Seven quantum particles joined as a network of 8 bonds: bounds from springs

Seven distinguishable particles of mass 1 move in the three-dimensional continuum at zero total momentum. They are bonded along 12, 13, 23, 25, 27, 34, 45, 67, and H = Σpᵢ²/2mᵢ + Σ_bonds v(r), with ħ = 1. Bound the ground-state energy E for v = ln r and v = r⁴.

Bounds are rounded outwards (lower ones down, upper ones up), and the constants in their formulas in the safe direction; error margins can move even an exact value by one in its last digit. Percentages come from the printed numbers.

If the kinetic energy is at least Σap², with each p conjugate to its bond, then E is at least the sum of the lowest levels e(a) of ap² + v. The naive split divides each particle's 1/2m equally among its bonds. Any springs kr²/2 on the bonds give a split that wastes nothing: if their ground state has ⟨r²⟩ = (3/2)D on a bond, then a = kD²/2 and p = Σₗ⟨rₗ·r⟩pₗ/⟨r²⟩ (optimized Hall–Post). In the tables D, a and e are rounded down in turn, and sums count each bond of a row. For k = 1 the normal modes' z = ω² solve z⁶ − 16z⁵ + 99z⁴ − 300z³ + 461z² − 328z + 77 = 0, and are 0.437, 1.40, 2.25, 2.69, 3.89, 5.33, so Σω = ΣD ≈ 9.27.
bonds | naive a | D | a
12 | 1/4 + 1/8 = 3/8 | 1.08216 | 0.58553
13 | 1/4 + 1/6 = 5/12 | 1.10845 | 0.61433
23 | 1/8 + 1/6 = 7/24 | 1.00264 | 0.50264
25 | 1/8 + 1/4 = 3/8 | 1.13325 | 0.64212
27 | 1/8 + 1/4 = 3/8 | 1.23108 | 0.75777
34 | 1/6 + 1/4 = 5/12 | 1.16168 | 0.67475
45 | 1/4 + 1/4 = 1/2 | 1.19371 | 0.71247
67 | 1/2 + 1/4 = 3/4 | 1.35378 | 0.91636

For v = ln r, scaling gives e(a) ≥ 1.04433 + (ln a)/2. The best springs obey k ∝ 1/D, solved by iteration (0.07 s) and rounded.
bond | naive e | e at k = 1 | tuned k | D | a | e
12 | 0.5539 | 0.77671 | 0.92 | 1.13371 | 0.59123 | 0.78155
13 | 0.6065 | 0.80071 | 0.89 | 1.16558 | 0.60456 | 0.79270
23 | 0.4282 | 0.70038 | 1 | 1.03989 | 0.54068 | 0.73686
25 | 0.5539 | 0.82283 | 0.84 | 1.23830 | 0.64402 | 0.82431
27 | 0.5539 | 0.90564 | 0.72 | 1.44274 | 0.74933 | 0.90004
34 | 0.6065 | 0.84762 | 0.81 | 1.27944 | 0.66297 | 0.83881
45 | 0.6977 | 0.87482 | 0.78 | 1.33612 | 0.69623 | 0.86329
67 | 0.9004 | 1.00065 | 0.6 | 1.73815 | 0.90634 | 0.99515
Summing over bonds gives E ≥ 4.9010 (naive), 6.72936 (k = 1) and 6.73271 (tuned k). Parabolas α + 0.411 kr²/2 that touch v lie above it, so envelope theory gives Σα + (3/2)Σω ≤ 0.3931 + 12.4810 × √0.411, and E ≤ 8.3946. A Gaussian with variances sD has ⟨H⟩ ≤ 3.1203/s + 4 ln s + 3.9122, so E ≤ 6.9188 at s = 0.78. Write it as exp(−ρ²/4s). Any function of this hyperradius ρ sees at most −0.69340∇² + 8 ln ρ − 7.4229 in 18 dimensions, the operator that reproduces those terms, so E ≤ 6.8820.
Thus 6.73271 ≤ E ≤ 6.8820. Relative to ⟨T⟩ = 4, the three splits fall short by 50%, 3.8% and 3.7%, and the envelope misses by 38%. Tuning the springs closes 2% of the gap left at k = 1.

For v = r⁴, scaling gives e(a) ≥ 3.79967 a^(2/3). The best springs obey k ∝ D, solved by iteration (0.06 s) and rounded.
bond | naive e | e at k = 1 | tuned k | D | a | e
12 | 1.975 | 2.6593 | 0.86 | 1.16599 | 0.58459 | 2.6565
13 | 2.119 | 2.7458 | 0.88 | 1.19014 | 0.62323 | 2.7723
23 | 1.671 | 2.4020 | 0.8 | 1.09264 | 0.47754 | 2.3214
25 | 1.975 | 2.8280 | 0.89 | 1.20170 | 0.64261 | 2.8295
27 | 1.975 | 3.1581 | 0.94 | 1.27313 | 0.76180 | 3.1693
34 | 2.119 | 2.9230 | 0.9 | 1.22929 | 0.68001 | 2.9382
45 | 2.393 | 3.0310 | 0.92 | 1.25155 | 0.72053 | 3.0538
67 | 3.136 | 3.5847 | 1 | 1.35622 | 0.91966 | 3.5933
Summing over bonds gives E ≥ 17.363 (naive), 23.3319 (k = 1) and 23.3343 (tuned k). Parabolas α + 4.05 kr²/2 that touch v lie below it, so envelope theory gives Σα + (3/2)Σω ≥ −6.650 + 13.206 × √4.05, and E ≥ 19.926. A Gaussian with variances sD has ⟨H⟩ ≤ 3.3017/s + 179.28 s², so E ≤ 23.629 at s = 0.21. Functions of its hyperradius see at most −0.73372∇² + 0.49801 ρ⁴ in 18 dimensions, so E ≤ 23.552.
Thus 23.3343 ≤ E ≤ 23.552. Relative to the best upper bound, the three splits fall short by 26%, 0.93% and 0.92%, and the envelope misses by 15%. Tuning the springs closes 1% of the gap left at k = 1.